Electrons at fillings 1/6, 1/3 and 3/7 of the lowest Landau level, with Yukawa repulsion

Spin-polarized electrons on the infinite plane are confined to the lowest Landau level, with ν particles per flux quantum. Lengths are in magnetic lengths ℓ, and energies in e²/ℓ. The pair potential is v(r) = exp(−0.4r)/r, with transform v̂(k) = 2π/√(k² + 0.16). We bound ε, the least interaction energy per particle less the uniform mean field, in this projected model.

Bounds are rounded outwards: lower ones and their terms down, and upper ones (the trial states' energies) up. Gaps and percentages come from the printed numbers.

The guiding centres Rⱼ have a structure factor s = ⟨|Σⱼ exp(ik·Rⱼ)|²⟩/N ≥ 0, averaged over angles and without the mean density's peak. Write x = k² and [f] = ∫s f exp(−x/2) dx. A particle has on average aₘ = 2ν − 2(−1)ᵐ + [Lₘ] ≥ 0 partners of relative angular momentum m, with Laguerre's Lₘ(x). The statistics make aₘ = 0 for even m. With U = v̂/(4π), ε = ε₀ + [U]/2, where ε₀ = −½∫U exp(−x/2) dx = −0.46784, rounded down. Since s ≥ 0, any W ≤ U has [W] ≤ [U]. A certificate is a W whose moment the constraints bound from below. Interval arithmetic proves each inequality for all x > 0.

Those are the pair constraints. For three-fermion operators O, ⟨O†O + OO†⟩ ≥ 0 gives matrix conditions on the same unknowns. T2 is for a pair with odd m and a hole with angular momentum j about it, up to some m + j. Its diagonal is aₘ/4 + [ψ] ≥ 1, where ψ = 2(i!/(i + l)!) xˡ Lᵢ⁽ˡ⁾(x)² exp(−x/2), i = min(m, j) and l = |m − j|. T1 is for three particles, up to some total angular momentum, and starts with 3a₁ + a₃ ≥ 16 − 16/(3ν).

ν = 1/6. Use T2 for m = 3 and j = 5, with ψ = (1/10)x²(10 − 10x + (5/2)x² − (1/6)x³)² exp(−x/2).
W = 0.468L₀ + 0.1L₁ + 0.029L₂ + 0.00875L₃ + 0.003ψ = 0.60575 − 0.18425x + 0.05525x²/2 − 0.00875x³/6 + 0.003ψ ≤ U

x | 0.5 | 1 | 1.6 | 4 | 7.3 | 10 | 14.2
U | 0.6155 | 0.4642 | 0.3769 | 0.2451 | 0.1831 | 0.1569 | 0.1319
W | 0.5222 | 0.4487 | 0.3757 | 0.2177 | 0.1776 | 0.0764 | −0.0644

So [W] = 0.7795 − 1.2115ν + 0.1a₁ + 0.008a₃ + 0.003(a₃/4 + [ψ] − 1), and ε ≥ −0.46784 + 0.28879 = −0.17905.

ν = 1/3. Use T2 for m = 1 and j = 2, with ψ = x(2 − x)² exp(−x/2). The optimum with pair constraints alone violates it, with a₁/4 + [ψ] = 0.851.
W = 0.429L₀ + 0.0755L₁ + 0.014L₂ + 0.002L₃ + 0.01ψ = 0.5205 − 0.1095x + 0.02x²/2 − 0.002x³/6 + 0.01ψ ≤ U

x | 0.5 | 1 | 2.4 | 4 | 5.9 | 12.8
U | 0.6155 | 0.4642 | 0.3125 | 0.2451 | 0.2031 | 0.1389
W | 0.4770 | 0.4267 | 0.3118 | 0.2428 | 0.2011 | 0.0831

So [W] = 0.741 − 1.041ν + 0.073a₁ + 0.002a₃ + 0.01(a₁/4 + [ψ] − 1), and ε ≥ −0.46784 + 0.19700 = −0.27084.

ν = 3/7.
W = 0.4232L₀ + 0.0692L₁ + 0.017L₂ + 0.0048L₃ = 0.5142 − 0.1176x + 0.0314x²/2 − 0.0048x³/6 ≤ U

x | 0.5 | 1 | 2 | 2.9 | 4 | 6.4 | 10 | 15
U | 0.6155 | 0.4642 | 0.3402 | 0.2858 | 0.2451 | 0.1952 | 0.1569 | 0.1284
W | 0.4592 | 0.4115 | 0.3354 | 0.2857 | 0.2438 | 0.1949 | 0.1082 | −0.4173

So [W] ≥ 0.30872 + 0.0548a₁ + 0.0048(3a₁ + a₃ − 32/9), and ε ≥ −0.46784 + 0.15436 = −0.31348.

Upper bounds come from Hartree–Fock states. Uniform occupation gives νε₀, and each density wave adds its direct energy less its exchange. Laughlin's 1/p state has aₘ = 0 for m < p, so its energy is at most the largest that the constraints then allow. Each crystal starts as named and is iterated towards self-consistency, which changes its pattern where marked.

State | ν = 1/6 | ν = 1/3 | ν = 3/7
uniform occupation | −0.0779 | −0.1559 | −0.2005
stripes | −0.1408 (period 5.1) | −0.2265 (period 4.2) | −0.2652 (period 4)
triangular Wigner crystal | −0.1610 | −0.2443 | −0.2761
triangular crystal of 2-particle bubbles | −0.1525 (relaxed to a honeycomb) | −0.2125 | −0.2607
Laughlin fluid | −0.1003 (1/5 with quasiholes) | −0.2145 (1/3) | –
domains of Laughlin's 1/3 and 2/3 | – | – | −0.2047

Optimized lower bounds follow, first from the pair constraints up to a given m, and last with one group of them left out.

Constraints | ν = 1/6 | ν = 1/3 | ν = 3/7 | Time
s ≥ 0 alone | −0.4679 | −0.4679 | −0.4679 | –
m ≤ 1 | −0.2075 | −0.2804 | −0.3185 | 0.02 s
m ≤ 3 | −0.1777 | −0.2713 | −0.3166 | 0.03 s
m ≤ 5 | −0.1698 | −0.2713 | −0.3149 | 0.04 s
m ≤ 7 | −0.1676 | −0.2713 | −0.3149 | 0.05 s
m ≤ 11 | −0.1672 | −0.2705 | −0.3144 | 0.07 s
m ≤ 15 | −0.1671 | −0.2702 | −0.3144 | 0.09 s
m ≤ 19 | −0.1671 | −0.2701 | −0.3144 | 0.1 s
pairs and T1 to 15 | −0.1671 | −0.2701 | −0.3122 | 0.2 s
pairs and T2 to 4 | −0.1671 | −0.2691 | −0.3142 | 0.1 s
pairs and T2 to 10 | −0.1670 | −0.2650 | −0.3028 | 0.2 s
pairs and T1 to 15 and T2 to 16 | −0.1668 | −0.2639 | −0.3018 | 1.2 s
m ≤ 19 without the statistics' zeros | −0.1671 | −0.2710 | −0.3158 | –
m ≤ 19 without aₘ ≥ 0 | −0.2572 | −0.2994 | −0.3234 | –

With gaps relative to the best trial state's gain over uniform occupation:
At ν = 1/6, −0.1668 ≤ ε ≤ −0.1610 (7.0%); T1 and T2 close 4.9% of the gap that pairs leave.
At ν = 1/3, −0.2639 ≤ ε ≤ −0.2443 (22%); T1 and T2 close 24% of the gap that pairs leave.
At ν = 3/7, −0.3018 ≤ ε ≤ −0.2761 (34%); T1 and T2 close 33% of the gap that pairs leave.

The first amplitudes at the relaxations' optima are uncertified, and 0 means under 0.0005.

m | 1 | 3 | 5 | 7
pseudopotential Vₘ | 0.192 | 0.0704 | 0.0376 | 0.0232
ν = 1/6: aₘ with pair constraints | 0 | 0 | 0 | 0
with T1 and T2 | 0 | 0 | 0 | 0
in the best trial state | 0.002 | 0.05 | 0.29 | 0.81
ν = 1/3: aₘ with pair constraints | 0 | 0.38 | 4.95 | 0.90
with T1 and T2 | 0 | 1.48 | 2.34 | 1.29
in the best trial state | 0.28 | 1.40 | 2.08 | 1.52
ν = 3/7: aₘ with pair constraints | 0 | 2.89 | 3.65 | 0
with T1 and T2 | 0.24 | 3.05 | 1.84 | 0.89
in the best trial state | 0.74 | 2.22 | 2.08 | 1.27